Is there a complete gap above band 1 of a hexagonal lattice with plane group p3m1?

An atom in the infinite continuum has H = −∇² + V with

V = 0.8 [cos x + cos y + cos(x − y)] + 0.5 [sin x − sin y − sin(x − y)] + 0.3 [sin 2x − sin 2y − sin(2x − 2y)].

The coordinates are the phases bᵢ·r of the cell's reciprocal basis, so ∇² = ∂x² + ∂x∂y + ∂y², with energies in units of ħ²b₁²/2m. Reciprocal vectors G = (h, j) have integer entries, and |G|² = h² + hj + j². Bound Δ = min E₂(k) − max E₁(k), over the whole Brillouin zone of the primitive cell.

Bounds are rounded outwards (lower ones down, upper ones up), and squared distances are rounded up. Percentages and bounds on Δ come from the printed numbers, unless marked “before rounding” or “by slope”.

Term by term V ≥ −(0.8×3 + 0.5×3 + 0.3×3) = −4.8, and subdividing the cell proves V ≥ v = −1.81. Treated as separate oscillators (uncertified), the wells give no gap above band 1, to the digits shown.

well at (in units of π) | per primitive cell | V | curvatures κ | quanta √(2κ) | lowest level
(1.03, 0.52) | 3 | −1.81 | 0.619, 0.798 | 1.11, 1.26 | −0.63
(2/3, 4/3) | 1 | −0.68 | 1.51, 1.51 | 1.74, 1.74 | 1.06

Symmetry and time reversal leave 1/12 of the zone, a triangle with corners Γ = (0, 0), M = (1/2, 0) and K = (1/3, 1/3), where |k|² ≤ 1/3. Plane waves up to a cutoff give upper bounds. On the rest H(k) ≥ d(G) = (|G| − |k|max)² − 1.81. If every d exceeds 0.3, subtracting Σ V|G⟩⟨G|V/(d − 0.3) over them (Schur) gives a lower matrix, whose levels below 0.3 are lower bounds at every k. Where a coarse search puts the edges, the two matrices give:

G² up to | waves | least d | E₁ at K | E₂ at M
3 | 13 | (√4 − 0.577)² − 1.81 ≈ 0.2 | ≤ −0.869, no lower bound | ≤ 0.135, no lower bound
4 | 19 | (√7 − 0.577)² − 1.81 ≈ 2.5 | [−0.9153, −0.9086] | [−0.014, 0.019]
13 | 55 | (√16 − 0.577)² − 1.81 ≈ 9.9 | [−0.911104, −0.911046] | [0.00485, 0.00500]

With 55 waves, the symmetry points and corners show that Δ ≤ 0.005 + 0.912 = 0.917:

k | levels for V = 0 | E₁ | E₂
Γ | 0, 1 (×6) | [−0.930, −0.929] | [0.163, 0.164]
M | 1/4 (×2) | [−0.914, −0.913] | [0.004, 0.005]
K | 1/3 (×3) | [−0.912, −0.911] | [0.007, 0.008]

In between, use that H(k) − |k|² is affine in k. Cut the domain into six cells and freeze the lowest state of each centre. Its energy is at least E₁ and convex in k, so the corners prove E₁ ≤ −0.881, as the worst cell keeps the better bound that the same test gave on a larger cell, from which it was cut:

corners | top Ritz value there | bound kept from a larger cell
Γ, (1/4, 0), (1/6, 1/6) | −0.902, −0.912, −0.904 | –
(1/6, 1/6), (1/3, 1/12), K | −0.901, −0.906, −0.878 | −0.881 on (1/6, 1/6), M, K
(1/4, 0), (1/3, 1/12), (1/6, 1/6) | −0.914, −0.907, −0.912 | –
(1/4, 0), M, (1/3, 1/12) | −0.903, −0.894, −0.913 | –
(1/3, 1/12), (5/12, 1/6), K | −0.897, −0.909, −0.894 | –
(1/3, 1/12), M, (5/12, 1/6) | −0.907, −0.906, −0.905 | –

For E₂, cut the domain afresh, and in each cell add to the lower matrix a large multiple of the projector on the centre's lowest state. That has rank one, so the least eigenvalue μ is still at most E₂. For any point c, μ − |k − c|² is concave in k, so its least value at the corners bounds the whole cell. With rounded entries this gives E₂ ≥ −0.017:

corners | μ there | c | squared distance to c | least difference
Γ, (1/4, 0), (1/6, 1/6) | 0.137, 0.064, 0.044 | (0.17, 0.16) | 0.082, 0.020, 0.001 | 0.043
(1/6, 1/6), (1/3, 1/12), K | 0.042, 0.021, −0.012 | (0.33, 0.27) | 0.055, 0.035, 0.005 | −0.017
(1/4, 0), (1/3, 1/12), (1/6, 1/6) | 0.069, 0.015, 0.056 | (1/3, 1/12) | 0.021, 0, 0.021 | 0.015
(1/4, 0), M, (1/3, 1/12) | 0.054, −0.012, 0.022 | M | 0.063, 0, 0.021 | −0.012
(1/3, 1/12), (5/12, 1/6), K | 0.012, 0.005, −0.002 | (0.33, 0.24) | 0.025, 0.007, 0.010 | −0.013
(1/3, 1/12), M, (5/12, 1/6) | 0.014, 0.002, 0.004 | (0.46, 0.08) | 0.016, 0.005, 0.006 | −0.003

Conversely, E₁ ≥ −0.911104 at K and E₂ ≤ 0.00500 at M, so Δ ≤ 0.916104. The slack is the distance to that, as a share of its size. Now bisect the worst cell repeatedly, each half keeping its parent's bound if that is better. Here the corner values and distances aren't rounded. For comparison, the last column uses only that √(E + 1.81) has slope at most 1 in k, with at least as many cells.

cells | max E₁ ≤ | min E₂ ≥ | Δ ≥ | slack | time | Δ ≥, by slope
1 + 1 | −0.811 | −0.079 | 0.732 | 20% | 7 ms | −0.648
6 + 6 | −0.881 | −0.015 | 0.866 | 5.5% | 52 ms | 0.163
24 + 24 | −0.9077 | 0.0037 | 0.9114 | 0.51% | 0.2 s | 0.584
100 + 100 | −0.91097 | 0.00485 | 0.91582 | 0.031% | 0.8 s | 0.759

So 0.91582 ≤ Δ ≤ 0.916104, and the gap is complete. Before rounding, the cutoff's uncertainty in the two levels behind the upper bound makes up 74% of this interval. Discarding the cells whose bounds rule them out puts the minimum within 0.055 of M, up to symmetry.

The same proof at other depths gives:

V scaled by | max E₁ | min E₂ | Δ
0.25 | [0.083, 0.084] | [0.299, 0.300] | [0.215, 0.217]
0.5 | [−0.221, −0.220] | [0.259, 0.260] | [0.479, 0.481]
0.75 | [−0.557, −0.554] | [0.160, 0.162] | [0.714, 0.719]
1 | [−0.911104, −0.91097] | [0.00485, 0.00500] | [0.91582, 0.916104]